Proving Temple's hypothesis for ¹A′, ³A′ and ³A″ in LiHeH⁴⁺ (isosceles triangle with apex angle 90°, R = 0.8 bohr)

Two electrons move in the continuum around fixed nuclei: Li and He are each a distance R from H, at an angle of 90°, where R = 0.8. In atomic units Ĥ = h₁ + h₂ + 1/r₁₂, with h = −∇²/2 − 3/r_Li − 1/r_H − 2/r_He. Energies omit the nuclear repulsion, 2/0.8 + 3/0.8 + 6/1.1314 ≈ 11.553. The point group is Cs, with Li at (0.48, 0, 0), H at (−0.18, −0.44, 0) and He at (−0.63, 0.22, 0). In each of the sectors ¹A′ (totally symmetric), ³A′ and ³A″ (transforming like z), the levels are E₀ ≤ E₁ ≤ …, with each multiplet counted once. How much repulsion must a bound on E₁ keep for Temple's inequality to bound E₀?

Bounds are rounded outwards (lower ones and ρ down, upper ones up). Gaps and widths come from the printed numbers, and the gaps are rounded up.

For a normalized ψ of K symmetrized correlated Gaussians, λ = ⟨Ĥ⟩ is an upper bound and r = (Ĥ − λ)ψ is the residual. If λ < ρ ≤ E₁, then (Ĥ − E₀)(Ĥ − ρ) ≥ 0, which gives Temple's E₀ ≥ λ − ‖r‖²/(ρ − λ). Even with half its kinetic energy, h is certified to stay above −12.6. So with T the electrons' kinetic energy and any s > 0, Ĥ + c ≥ (T + s)/2 for c = 25.2 + s/2. Dividing the product by Ĥ + c discounts the residual's short wavelengths, and gives the weighted bound E₀ ≥ λ − μ(ρ + c)/(ρ − λ) for a certified μ ≥ 2⟨r|(T + s)⁻¹|r⟩. Both norms are rounded up far enough to cover the rounding of λ.

The states of h below −0.94 are counted by the eigenvalues above 1 of its Birman–Schwinger kernel. Expanding that in 1950 Sturmians, with a bound on the rest, shows that eigenvalue number 30 is at most 0.961, so there are only 29: 19×a′ + 10×a″. Gaussian orbitals |i⟩ approximate those, and 6×a′ + 3×a″ more, marked °, allow for correlation. Bounds on their residuals prove h ≥ Σ eᵢ|i⟩⟨i| − 0.94(1 − P), where P projects on all 38. These are the main ones used below, with their radius about the centre of charge, their mean inverse distance from each kind of centre (which shows where they sit) and their e:

orbital | √⟨r²⟩ | ⟨1/r_Li⟩ | ⟨1/r_H⟩ | ⟨1/r_He⟩ | e
1a′ | 0.666 | 2.76 | 1.45 | 1.12 | −7.747
2a′ | 0.904 | 1.40 | 1.27 | 2.07 | −5.275
3a′ | 1.14 | 1.04 | 1.38 | 0.98 | −3.675
1a″ | 1.23 | 0.99 | 0.94 | 0.87 | −3.371
4a′ | 1.7 | 0.89 | 0.73 | 0.63 | −2.780
5a′ | 1.6 | 0.87 | 0.79 | 0.91 | −2.315
6a′ | 2.0 | 0.65 | 0.66 | 0.73 | −2.123
7a′ | 2.0 | 0.66 | 0.62 | 0.68 | −2.040
2a″ | 1.9 | 0.67 | 0.63 | 0.68 | −2.016
3a″ | 2.1 | 0.57 | 0.60 | 0.56 | −1.842
9a′ | 2.6 | 0.52 | 0.60 | 0.50 | −1.734
4a″ | 2.7 | 0.51 | 0.49 | 0.47 | −1.653
6a″ | 3.6 | 0.37 | 0.36 | 0.38 | −1.129
19a′ | 4.6 | 0.31 | 0.34 | 0.30 | −1.010
11a″° | 2.0 | 1.02 | 0.89 | 1.12 | −0.216
24a′° | 2.0 | 1.76 | 1.03 | 1.28 | −0.063
25a′° | 2.1 | 1.53 | 1.43 | 0.86 | −0.042

Without repulsion a configuration has its bare energy, the sum of its e. A state with an electron outside P is only known to lie above −7.747 − 0.94 = −8.687, a ceiling on every bound from these orbitals. Bazley's projection restores part of the repulsion: by Cauchy–Schwarz, 1/r₁₂ is at least the operator that is (Q r₁₂ Q)⁻¹ on a set Q of configurations and 0 elsewhere, so that replacement lowers every level. A bound is set either by an eigenvalue of the matrix inside Q or by something left outside. Q starts from the lowest two configurations. Each later step adds the lowest one outside if that holds the bound down, and otherwise the one that gains most at that step. The first few give a certificate: with their bare energies D on a diagonal and a rounded matrix M ≥ Q r₁₂ Q, completing squares in D + M⁻¹ − x leaves as many negative ones as there are eigenvalues below x. That is done with the exact M⁻¹ and shown rounded, without terms under 0.0005, and rounding M and x can leave it a little below the table's row for the same configurations. The conclusions use each table's last row, and not these short certificates. Each table also shows how far below λ the two bounds on E₀ fall with that ρ, rounded up.

¹A′ has 25·26/2 (a′⊗a′) + 13·14/2 (a″⊗a″) = 416 configurations. With K = 256 (55 s), λ = −13.8772894, ‖r‖² = 0.355, s = 5, c = 27.7 and μ = 1.06×10⁻⁵.

added to Q | its bare energy | ρ set by | ρ | ρ − λ | Temple gap | weighted gap
nothing |  | 1a′ 2a′ | −13.022 | 0.8552894 | 0.416 | 0.0001820
(1a′)² | −7.747 − 7.747 = −15.494 | 1a′ 2a′ | −13.022 | 0.8552894 | 0.416 | 0.0001820
1a′ 2a′ | −7.747 − 5.275 = −13.022 | Q's matrix | −11.929 | 1.9482894 | 0.183 | 0.0000859
1a′ 5a′ | −7.747 − 2.315 = −10.062 | Q's matrix | −11.912 | 1.9652894 | 0.181 | 0.0000852
1a′ 24a′° | −7.747 − 0.063 = −7.810 | Q's matrix | −11.897 | 1.9802894 | 0.180 | 0.0000846
1a′ 6a′ | −7.747 − 2.123 = −9.870 | Q's matrix | −11.880 | 1.9972894 | 0.178 | 0.0000840
1a′ 7a′ | −7.747 − 2.040 = −9.787 | Q's matrix | −11.872 | 2.0052894 | 0.178 | 0.0000837
all 416 |  | Q's matrix | −11.746 | 2.1312894 | 0.167 | 0.0000794

Dropping the repulsion already gives ρ > λ. For the first three, with x = −11.913:

rows of M | rows of M⁻¹, to four decimals | diagonal of D + M⁻¹ − x
0.770  −0.164  −0.010 | 1.3490  0.2339  0.0332 | −2.2320
−0.164  0.970  −0.171 | 0.2339  1.0912  0.1174 | −0.0178
−0.010  −0.171  1.609 | 0.0332  0.1174  0.6342 | 2.4852

The quadratic form is about 2.485(v₃ + 0.013v₁ + 0.047v₂)² − 2.232(v₁ − 0.104v₂)² + 0.0008v₂². Outside Q nothing is below 1a′ 3a′ at −11.422, so E₁ ≥ −11.913, against the table's −11.912.

³A′ has 25·24/2 (a′⊗a′) + 13·12/2 (a″⊗a″) = 378 configurations. With K = 256 (53 s), λ = −12.125406, ‖r‖² = 0.392, s = 5, c = 27.7 and μ = 1.53×10⁻⁵.

added to Q | its bare energy | ρ set by | ρ | ρ − λ | Temple gap | weighted gap
nothing |  | 1a′ 3a′ | −11.422 | 0.703406 | 0.558 | 0.000355
1a′ 2a′ | −7.747 − 5.275 = −13.022 | 1a′ 3a′ | −11.422 | 0.703406 | 0.558 | 0.000355
1a′ 3a′ | −7.747 − 3.675 = −11.422 | Q's matrix | −10.652 | 1.473406 | 0.267 | 0.000178
1a′ 9a′ | −7.747 − 1.734 = −9.481 | Q's matrix | −10.638 | 1.487406 | 0.264 | 0.000176
3a′ 4a′ | −3.675 − 2.780 = −6.455 | Q's matrix | −10.629 | 1.496406 | 0.262 | 0.000175
1a′ 25a′° | −7.747 − 0.042 = −7.789 | Q's matrix | −10.622 | 1.503406 | 0.261 | 0.000174
1a′ 19a′ | −7.747 − 1.010 = −8.757 | Q's matrix | −10.615 | 1.510406 | 0.260 | 0.000174
all 378 |  | Q's matrix | −10.571 | 1.554406 | 0.253 | 0.000169

Dropping the repulsion already gives ρ > λ. For the first three, with x = −10.639:

rows of M | rows of M⁻¹, to four decimals | diagonal of D + M⁻¹ − x
1.250  −0.026  0.005 | 0.8003  0.0161  0.0002 | −1.5827
−0.026  1.300  −0.281 | 0.0161  0.7887  0.0884 | 0.0057
0.005  −0.281  2.507 | 0.0002  0.0884  0.4088 | 1.5668

The quadratic form is about −1.583(v₁ − 0.010v₂)² + 1.567(v₃ + 0.056v₂)² + 0.0008v₂². Outside Q nothing is below 1a′ 4a′ at −10.527, so E₁ ≥ −10.639, against the table's −10.638.

³A″ has 25·13 (a′⊗a″) = 325 configurations. With K = 256 (86 s), λ = −10.284172, ‖r‖² = 0.314, s = 5, c = 27.7 and μ = 3.50×10⁻⁵.

added to Q | its bare energy | ρ set by | ρ | ρ − λ | Temple gap | weighted gap
nothing |  | 1a′ 2a″ | −9.763 | 0.521172 | 0.603 | 0.001205
1a′ 1a″ | −7.747 − 3.371 = −11.118 | 1a′ 2a″ | −9.763 | 0.521172 | 0.603 | 0.001205
1a′ 2a″ | −7.747 − 2.016 = −9.763 | 1a′ 3a″ | −9.589 | 0.695172 | 0.452 | 0.000912
1a′ 3a″ | −7.747 − 1.842 = −9.589 | 1a′ 4a″ | −9.400 | 0.884172 | 0.356 | 0.000725
1a′ 4a″ | −7.747 − 1.653 = −9.400 | Q's matrix | −9.226 | 1.058172 | 0.297 | 0.000612
1a′ 6a″ | −7.747 − 1.129 = −8.876 | Q's matrix | −9.216 | 1.068172 | 0.294 | 0.000606
1a′ 11a″° | −7.747 − 0.216 = −7.963 | Q's matrix | −9.203 | 1.081172 | 0.291 | 0.000599
all 325 |  | Q's matrix | −9.186 | 1.098172 | 0.286 | 0.000591

Dropping the repulsion already gives ρ > λ. For the first three, with x = −9.226:

rows of M | rows of M⁻¹, to four decimals | diagonal of D + M⁻¹ − x
1.354  −0.114  −0.003 | 0.7424  0.0451  0.0012 | −1.1496
−0.114  1.875  −0.006 | 0.0451  0.5361  0.0016 | −0.0009
−0.003  −0.006  2.032 | 0.0012  0.0016  0.4921 | 0.1291

The quadratic form is about −1.150(v₁ − 0.039v₂ − 0.001v₃)² + 0.129(v₃ + 0.013v₂)² + 0.0008v₂². Outside Q nothing is below 1a′ 4a″ at −9.400, so E₁ ≥ −9.4.

Below, E₀ is enclosed by λ and the smallest gap. Separate Ritz calculations bound E₁ from above. The width of E₀'s enclosure is given relative to the ionization energy (the ion's ground energy, from a separate trial function, less this level's upper bound: −7.742 + 13.877 = 6.135 for ¹A′, −7.742 + 12.125 = 4.383 for ³A′, −7.742 + 10.284 = 2.542 for ³A″).

sector | leading configurations of E₀ → E₁ (uncertified) | E₀ | width | E₁ | E₁ − E₀
¹A′ | (1a′)² (96%) → 1a′ 2a′ (94%) | [−13.8773688, −13.8772894] | 0.0013% | [−11.746, −11.633] | [2.131, 2.245]
³A′ | 1a′ 2a′ (over 99%) → 1a′ 3a′ (98%) | [−12.125575, −12.125406] | 0.0039% | [−10.571, −10.548] | [1.554, 1.578]
³A″ | 1a′ 1a″ (98%) → 1a′ 2a″ (95%) | [−10.284763, −10.284172] | 0.023% | [−9.186, −9.159] | [1.098, 1.126]

The second Ritz value of ψ's Gaussians, −10.448 in ³A′ and −9.114 in ³A″, is above E₁ and would be a false ρ. The lowest triplet is ³A′, as the same methods give ³A″ ≥ −10.284763.